Barta bounds for the 5fσ level of ClC²²⁺ at R = 0.5

An electron in ℝ³ has H = −½Δ − 17/r_A − 6/r_B in atomic units, with A and B fixed 0.5 apart. With ξ = (r_A+r_B)/0.5 and η = (r_B−r_A)/0.5, 5fσ is f(ξ)g(η), where f has one node and g has 3 nodes. We enclose its energy E without any integral.

Bounds are rounded outwards (lower ones down, upper ones up). Gaps come from the printed bounds.

For E = −8p², 2r_Ar_B(H−E) acts on fg as the sum of
X = −(ξ²−1)∂² − 2ξ∂ + p²(ξ²−1) − 11.5ξ and Y = −(1−η²)∂² + 2η∂ + p²(1−η²) − 5.5η.
X's second eigenvalue α and Y's fourth β grow with p and cancel at 5fσ, so α + β ≥ 0 at some p proves E ≥ −8p². Barta's inequality, applied between the nodes, keeps them within the ranges of Xf/f and Yg/g for trial functions with the right numbers of nodes. These ratios have poles unless Xf and Yg vanish at the nodes.

From below, take p = 1.24, t = (ξ−1)/(ξ+1) in [0,1), and f = (ξ+1)^(3.64) e^(−1.24ξ)h(t). Then Xf/f has the term (2.48×4.64 − 11.5)ξ ≥ 0.0072, and the rest is −12.667 − 13.250t − [t(1−t)²h″ + (1 + 0.32t − 6.28t²)h′]/h. Put h = (t−0.481)exp(∫v dt) with v ≈ 1.154, which makes Xf vanish at 0.481. That makes the rest
−11.742 − 5.165t + 7.602t² − 1.332t³,
whose turning and end values are −11.742 at t = 0, −12.680 at 0.38 and −10.636 at 1. Adding the ξ term's 0.0072, α ≥ −12.68.
Put g = (η+0.66)(η−0.22)(η−0.85)exp(∫v dη) with v ≈ 0.655 + 0.103η + 0.098η², which makes Yg vanish at −0.66, 0.22 and 0.85. Then Yg/g = 1.538 − 5.5η − 1.538η² − (1−η²)(0.532 + 0.332η + 0.139η² + 0.020η³ + 0.01η⁴) + 2η(0.655 + 0.103η + 0.098η²) − (−12.152 − 3.660η − 0.701η² − 0.590η³), the last bracket coming from differentiating the factor (η+0.66)(η−0.22)(η−0.85). That is
13.157 − 0.863η − 0.238η² + 1.098η³ + 0.130η⁴ + 0.020η⁵ + 0.01η⁶,
whose turning and end values are 12.804 at η = −1, 13.403 at −0.46, 12.807 at 0.56 and 13.315 at 1. So β ≥ 12.80, α + β ≥ 0.12, and E ≥ −8(1.24)² ≥ −12.31. Here and below, coefficients are shown rounded, but each step and value uses the exact ones.

From above, take p = 1.1, and f = (ξ+1)^(4.22) e^(−1.1ξ)h(t). Then Xf/f has the term (2.2×5.22 − 11.5)ξ ≤ −0.016, and the rest is −13.504 − 17.808t − [t(1−t)²h″ + (1 + 2.04t − 7.44t²)h′]/h. Put h = (t−0.58)exp(∫v dt) with v ≈ 1.562, which makes Xf vanish at 0.58. That makes the rest
−13.342 − 11.559t + 13.377t² − 2.440t³,
whose turning and end values are −13.342 at t = 0, −16.082 at 0.50 and −13.964 at 1. Adding the ξ term's −0.016, α ≤ −13.35.
Put g = (η+0.66)(η−0.22)(η−0.85)exp(∫v dη) with v ≈ 0.655 + 0.103η + 0.098η², which makes Yg vanish at −0.66, 0.22 and 0.85. Then Yg/g = 1.21 − 5.5η − 1.21η² − (1−η²)(0.532 + 0.332η + 0.139η² + 0.020η³ + 0.01η⁴) + 2η(0.655 + 0.103η + 0.098η²) − (−12.152 − 3.660η − 0.701η² − 0.590η³)
= 12.830 − 0.863η + 0.090η² + 1.098η³ + 0.130η⁴ + 0.020η⁵ + 0.01η⁶,
whose turning and end values are 12.804 at η = −1, 13.160 at −0.56, 12.565 at 0.47 and 13.315 at 1. So β ≤ 13.32, α + β ≤ −0.03, and E ≤ −8(1.1)² ≤ −9.68.

At p = 1.24, α's floor −12.68 becomes −12.81 with the node 0.481 at 0.471 and −12.74 with the node 0.481 at 0.491. At p = 1.24, β's floor 12.80 becomes 11.83 with the node −0.66 at −0.71, 10.80 with the node −0.66 at −0.61, 10.97 with the node 0.22 at 0.17, 11.30 with the node 0.22 at 0.27, 6.79 with the node 0.85 at 0.8 and 6.66 with the node 0.85 at 0.9. Without (ξ+1)^(3.64), Xf/f would fall like −9.02ξ and give no bound.

Tuning p, the nodes and the polynomials in the two exponents, of the listed degrees in t and η, gives these bounds on E. It starts from a fit to the finite-difference results below. The slack is how far the floors lie under α and β at the true p.
degrees | lower | upper | gap/(−E) | slack under α, β | time
1, 3 | −12.0 | −10.3 | 15% | 0.4, 0.0009 | 0.1 s
1, 4 | −12.0 | −10.3 | 15% | 0.4, 0.0002 | 0.2 s
2, 5 | −11.70 | −11.40 | 2.6% | 0.1, 2×10⁻⁵ | 0.2 s
2, 6 | −11.70 | −11.40 | 2.6% | 0.1, <10⁻⁶ | 0.2 s
3, 7 | −11.593 | −11.512 | 0.70% | 0.02, <10⁻⁶ | 0.2 s
4, 9 | −11.584 | −11.570 | 0.12% | 0.009, <10⁻⁶ | 0.2 s
5, 11 | −11.5767 | −11.5733 | 0.029% | 0.001, <10⁻⁶ | 0.3 s

Finite differences, uncertified, give E ≈ −11.5757 and α = −β ≈ −13.04, with f vanishing at t ≈ 0.507 and g vanishing at η ≈ −0.663, 0.224 and 0.848.